Positive kernels for the spin-3/2 chain with Ising couplings 1/r³, a transverse field and short-range Ising bonds

Each site n ∈ ℤ has a spin Sₙ of length 3/2 (ħ = 1), and

H = Σₙ Σᵣ J(r) SˣₙSˣₙ₊ᵣ + Σₙ [−1.5 Sᶻₙ − 0.5 SˣₙSˣₙ₊₁],

with J(r) = 1/r³ for every r ≥ 1. Bound the ground-state energy per site, e, with no cut-off on the range.

Bounds are rounded outwards (lower ones down, upper ones up), and each term of a lower bound is rounded down. Gaps and percentages come from the printed numbers.

For a block of ℓ adjacent spins with total spin T, let Q(ℓ) = (Tˣ)² ≥ 0. Summed over positions, it holds each pair at distance r < ℓ with weight 2(ℓ − r), and each (Sˣₙ)² with weight ℓ. Since J = 1, 1/8, 1/27, 1/64, 1/125, 1/216, … is convex, the numbers a(ℓ) = [J(ℓ − 1) − 2J(ℓ) + J(ℓ + 1)]/2 are positive: a(4) ≈ 0.00689, a(5) ≈ 0.00213, a(6) ≈ 0.000828, a(7) ≈ 0.000376, …. Per site, the sum of a(ℓ)Q(ℓ) over ℓ ≥ 4 is ½G(0) (Sˣₙ)² + Σᵣ G(r) SˣₙSˣₙ₊ᵣ, where G equals J for r ≥ 3 and continues inwards along a straight line, G(2) = 101/1728, G(1) = 23/288 and G(0) = 175/1728. G is called a positive kernel because this operator is nonnegative. Odd blocks have half-integer spin and Q ≥ 1/4, so it is even at least (1/4)[a(5) + a(7) + …] ≥ 0.0006.

Taking that operator out of H leaves J − G = 265/288 at r = 1 and 115/1728 at r = 2, the short-range terms, and the self-energy −(175/3456) (Sˣₙ)². This is the sum of the translates of

K = (121/576) (Sˣ₁Sˣ₂ + Sˣ₂Sˣ₃) + (115/1728) Sˣ₁Sˣ₃ − (1/2) (Sᶻ₁ + Sᶻ₂ + Sᶻ₃) − (175/10368) [(Sˣ₁)² + (Sˣ₂)² + (Sˣ₃)²],

and so at least K's lowest level per site. The sectors of K begin at −2.34643 for even parity of the number of steps down from all spins up and −2.084 for odd. So e ≥ −2.3465 + 0.0006 = −2.3459.

A matrix-product state of bond dimension 24, with blocks of over 49 spins bounded piecewise by Cauchy–Schwarz, gives e ≤ −2.298. It has ⟨Q(4)⟩ = 2.23, ⟨Q(5)⟩ = 2.70, ⟨Q(6)⟩ = 3.17, ⟨Q(7)⟩ = 3.64 and ⟨Q(12)⟩ = 5.98. Its Σ a(ℓ)[⟨Q(ℓ)⟩ − min Q(ℓ)] over 4 ≤ ℓ ≤ 49 is 0.027, which is 56% of the gap from −2.298 down to −2.3459.

Below, couplings that fit in a cluster are bounded by minimizing over density matrices with equal left and right marginals. The longer ones are each set to their least value, −2.25 J(r), or absorbed in a kernel that equals J at those distances. It is the straight line, or an optimized one that may hold any squares of weighted sums of 25 adjacent spins and reweight the odd blocks. A gap is the distance to −2.298 as a fraction of |e| ≈ 2.298.

spins | ΣJ beyond the cluster | bond by bond | gap | straight line | gap | optimized | gap | its time
3 | 0.077 | −2.485 | 8.1% | −2.330 | 1.4% | −2.326 | 1.2% | 0.1 s
4 | 0.040 | −2.394 | 4.2% | −2.312 | 0.61% | −2.309 | 0.48% | 2 s

Altogether −2.309 ≤ e ≤ −2.298. The lower bound comes from the table's optimized entry for four spins, by a separate certificate that is not printed. On four spins the optimized kernel leaves a gap of 0.011, 8.7 times smaller than the 0.096 from bounding far bonds one by one. The kernels there, and the uncertified means of SˣₙSˣₙ₊ᵣ, are:

r | J | straight-line G | optimized G | mean with the optimized G | in the trial state
0 | – | 0.046 | 0.032 | – | –
1 | 1.0 | 0.039 | 0.023 | −0.212 | −0.210
2 | 0.13 | 0.031 | 0.016 | 0.059 | 0.031
3 | 0.037 | 0.023 | 0.018 | −0.212 | −0.009